Effective mass along ∇z from the ground state's density, in a base-centred orthorhombic lattice with space group C222

In the infinite continuum, H = −∇² + (∇²√ρ)/√ρ has ground state √ρ, where

ρ = 1 − 0.25 C₁ + 0.7 C₂ − 0.5 C₃
C₁ = cos z
C₂ = cos x cos y
C₃ = sin x sin y sin z

The coordinates are the phases of the reciprocal basis vectors, in which ∇² = ∂x² + 1.5∂y² + 0.5∂z². For small k along ∇z the lowest band is φ|k|². Bound φ = m/m*, which is also a mean-field condensate's superfluid fraction at this density.

Bounds are rounded outwards (lower ones down, upper ones up). Percentages come from the printed numbers.

For periodic u, the state √ρ exp(iκ(z + u)) has energy κ²J, where J = ⟨ρ|∇(z + u)|²⟩ is a mean over the cell. The best u is exact to order κ², so φ = min J/0.5. Subdividing the cell proves 0.04 ≤ ρ ≤ 1.96, so φ ≥ 0.04. By Cauchy–Schwarz, any conserved current also gives a lower bound. A uniform one gives φ ≥ 1/⟨1/ρ⟩ ≥ 0.73, and straight streamlines (Leggett) the mean of each line's harmonic mean, φ ≥ 0.92. At fixed z, ρ averages to 1 − 0.25 cos z, so the best u(z) gives the harmonic mean of that, φ ≤ 0.969.

Any u has a residual r = ∇·ρ∇(z + u), and correcting it would lower J by exactly ⟨r (−∇·ρ∇)⁻¹ r⟩. Replacing ρ there by its extremes puts the minimum between J − R/0.04 and J − R/1.96, where R = ⟨r (−∇²)⁻¹ r⟩. These ten waves are needed, with −∇²f = tf:

wave | t | mean square
f₁ = sin z | 0.5 | 1/2
f₂ = sin x sin y cos z | 3 | 1/8
f₃ = sin 2z | 2 | 1/2
f₄ = sin x sin y | 2.5 | 1/4
f₅ = cos x cos y sin z | 3 | 1/8
f₆ = sin x sin y cos 2z | 4.5 | 1/8
f₇ = cos 2x sin 2z | 6 | 1/4
f₈ = cos 2y sin 2z | 8 | 1/4
f₉ = sin 2x sin 2y cos z | 10.5 | 1/8
f₁₀ = cos 2x cos 2y sin 2z | 12 | 1/8

∇z·∇C₁ = −0.5 f₁, ∇z·∇C₂ = 0 and ∇z·∇C₃ = 0.5 f₂. So u = 0 has r = 0.125 f₁ − 0.25 f₂ and R = 0.125²×(1/2)/0.5 + 0.25²×(1/8)/3 ≈ 0.01823, giving 0.088 ≤ φ ≤ 0.982, which gains nothing from below. Next vary u in f₁ and f₂.

−∇·(C₁∇f₁) = (1/2) f₃
−∇·(C₂∇f₁) = (1/2) f₅
−∇·(C₃∇f₁) = −(1/2) f₆
−∇·(C₁∇f₂) = (5/4) f₄ + (7/4) f₆
−∇·(C₂∇f₂) = (11/8) f₉
−∇·(C₃∇f₂) = (1/8) f₃ − (3/8) f₇ − (1/2) f₈ + (3/4) f₁₀

With coefficients c₁ and c₂, J = 0.5 − 0.125 c₁ + 0.0625 c₂ + 0.25 c₁² + 0.375 c₂². Near its minimum, u = 0.25 f₁ − 0.08 f₂ has J ≈ 0.4818 and
r = −0.01 f₂ + 0.02625 f₃ − 0.025 f₄ − 0.0875 f₅ − 0.0975 f₆ + 0.015 f₇ + 0.02 f₈ + 0.077 f₉ − 0.03 f₁₀.
Then R ≈ 0.000924 (its largest parts being 35% from f₅, 29% from f₆ and 19% from f₃), so 0.917 ≤ φ ≤ 0.963. The best u has the symmetry of ∇z·∇ρ, and all such waves up to a cutoff give:

symmetrized waves in u | J/0.5 ≤ | φ ≥ | φ ≤ | width/(1 − φ) | time
5 with t ≤ 3 | 0.963 | 0.938 | 0.962 | 62% | 1 ms
11 with t ≤ 6.5 | 0.9617 | 0.9531 | 0.9615 | 22% | 1 ms
25 with t ≤ 11 | 0.9614 | 0.9587 | 0.9613 | 6.7% | 1 ms
57 with t ≤ 20.5 | 0.96121 | 0.96068 | 0.96120 | 1.3% | 2 ms
126 with t ≤ 34.5 | 0.961176 | 0.961103 | 0.961175 | 0.19% | 3 ms
282 with t ≤ 60 | 0.961171 | 0.961160 | 0.961171 | 0.028% | 6 ms
545 with t ≤ 94 | 0.9611699 | 0.9611683 | 0.9611699 | 0.0041% | 19 ms

So 1.0403987 ≤ m*/m ≤ 1.0404006. Second order in ρ − 1 gives 1 − 0.01823/0.5, which is provably too high, by about 6.1% of 1 − φ. Along ∇x, φ lies in [0.9324, 0.9325], so that direction is heavier. Along ∇y, φ lies in [0.8974, 0.8975], so that direction is heavier.

Changing the modulation gives:

ρ | second order | certified φ
1 − 0.125 C₁ + 0.35 C₂ − 0.25 C₃ | 0.9909 | [0.9907, 0.9908]
1 + 0.7 C₂ − 0.5 C₃ | 0.9948 | [0.9945, 0.9946]
1 − 0.25 C₁ − 0.5 C₃ | 0.9635 | [0.9623, 0.9624]
1 − 0.25 C₁ + 0.7 C₂ | 0.9688 | [0.9673, 0.9674]